Sum-rule bounds on the Van Vleck susceptibility of H₂BBr

H₂BBr is planar (yz), with B–Br in that order along the twofold axis z. It has B–H = 1.20 Å, B–Br = 1.90 Å and ∠HBBr = 118°. Ĥ is the Coulomb Hamiltonian of 8 electrons (34 more are frozen) in 8 orbitals: 4b₂² 11a₁² 4b₁² 5b₂² of Hartree–Fock (RHF) in aug-cc-pVDZ, and the 4 virtual combinations spanning their coupled response to a magnetic field along y. Its rounded integrals define a finite-basis problem, not the continuum one. Energies are in Eh, with totals counted from E(RHF) = −2598.254 Eh. The Fock levels are 4b₂ −0.552 (45% on B), 11a₁ −0.507 (58% on Br), 4b₁ −0.442 (92% on Br), 5b₂ −0.410 (85% on Br), v₁ 0.097 (92% on B), v₂ 0.319, v₃ 0.333 and v₄ 0.646. Percentages are uncertified weights of orbitals on sets of like atoms and, below, of vectors in excitations i → a of the RHF determinant (only the largest are listed).

ψ is the lowest of 468 ¹A₁ states (in C₂v). An excited state n, at ω above it, has strength s = |⟨n|L_y|ψ⟩|², with the electrons' angular momentum taken about the centre of nuclear charge. Bound ξ_yy = ½Σs/ω in atomic units, from the sums m_k = Σsωᵏ, which are expectation values in ψ, and a sharp floor under ω. Bounds are rounded outwards. Widths are taken from the printed bounds; other table entries, intermediate steps and diagnostics use unrounded values.

L_y takes ψ into 432 excited ¹B₁ states, as 37% 4b₂ → v₄, 26% 11a₁ → v₁ and 15% 4b₂ → v₃. The lowest (97% 11a₁ → v₁) has ω ≥ Δ = 0.327. Both ψ and Δ come from an untimed diagonalization, and are then verified. The sums are m₀ = 13.0333, m₁ = 8.41607, m₂ = 6.20591 and m₃ = 5.01496. Putting every ω at Δ gives Unsöld's ξ_yy ≤ ½m₀/Δ = 6.5166/0.327 ≈ 20.0. The mean is a₁ = m₁/m₀ = 0.64574, so by convexity ξ_yy ≥ 6.5166/0.64574 ≈ 10.0. With the variance b₁² = m₂/m₀ − a₁² ≈ 0.05918, the worst case is a 2×2 matrix with elements a₁, b₁ and a* that has one level at Δ. That needs a* = 0.327 + 0.05918/(0.64574 − 0.327) ≈ 0.5127, so ξ_yy ≤ 6.5166/(0.64574 − 0.05918/0.5127) ≈ 12.3. From m₃ the true element is a₂ ≈ 0.6605, and 6.5166/(0.64574 − 0.05918/0.6605) ≈ 11.71 is a lower bound again. In general the sums through m_2k fix k Lanczos steps, and ξ_yy = ½m₀/(a₁ − b₁²/(a₂ − b₂²/…)). As the derivatives of 1/ω alternate in sign, this is too low when cut off after a_k (Gauss), and too high when closed by the a* that puts a pole at Δ (Radau):
k | a_k | b_k | a* | ξ_yy ≥ | ≤ | width/middle
1 | 0.6457 | 0.2433 | 0.5127 | 10.0 | 12.3 | 21%
2 | 0.6605 | 0.2184 | 0.6495 | 11.71 | 11.96 | 2.1%
3 | 0.9656 | 0.4882 | 1.081 | 11.872 | 11.924 | 0.44%
4 | 1.238 | 0.3632 | 1.166 | 11.9152 | 11.9210 | 0.049%
5 | 1.707 | 0.6829 | 1.189 | 11.9190 | 11.9203 | 0.011%

The 5 steps take 1 ms. At k = 2, Gauss puts the rounded strengths 6.71 at 0.410 and 6.32 at 0.897, and Radau 3.72 at 0.327, 5.81 at 0.648 and 3.50 at 0.981. The uncertified spectrum's main lines are 3.37 at 0.328 (97% 11a₁ → v₁), 2.90 at 0.533 (55% 5b₂ → v₃) and 2.52 at 0.938 (58% 4b₂ → v₄). Radau's pole at Δ gives 48% of its bound, and the real level 43% of ξ_yy. The upper side has 16% of the unrounded slack.

For comparison, coupled Hartree–Fock with all electrons and all of aug-cc-pVDZ gives ξ_yy = 18.1 (uncertified).

Changing B–Br from 1.90 Å, with new orbitals:
B–Br | Δ | m₀ | a₁ | b₁ | ξ_yy at k = 1 | at k = 5
2.20 Å | 0.285 | 14.56 | 0.6762 | 0.222 | [10.7, 13.1] | [12.6732, 12.6758]
2.60 Å | 0.234 | 17.82 | 0.7071 | 0.202 | [12.5, 15.4] | [14.9442, 14.9479]
3.00 Å | 0.160 | 22.17 | 0.7262 | 0.192 | [15.2, 19.8] | [18.724, 18.741]

So ξ_yy rises at each step from 1.90 Å to 3.00 Å.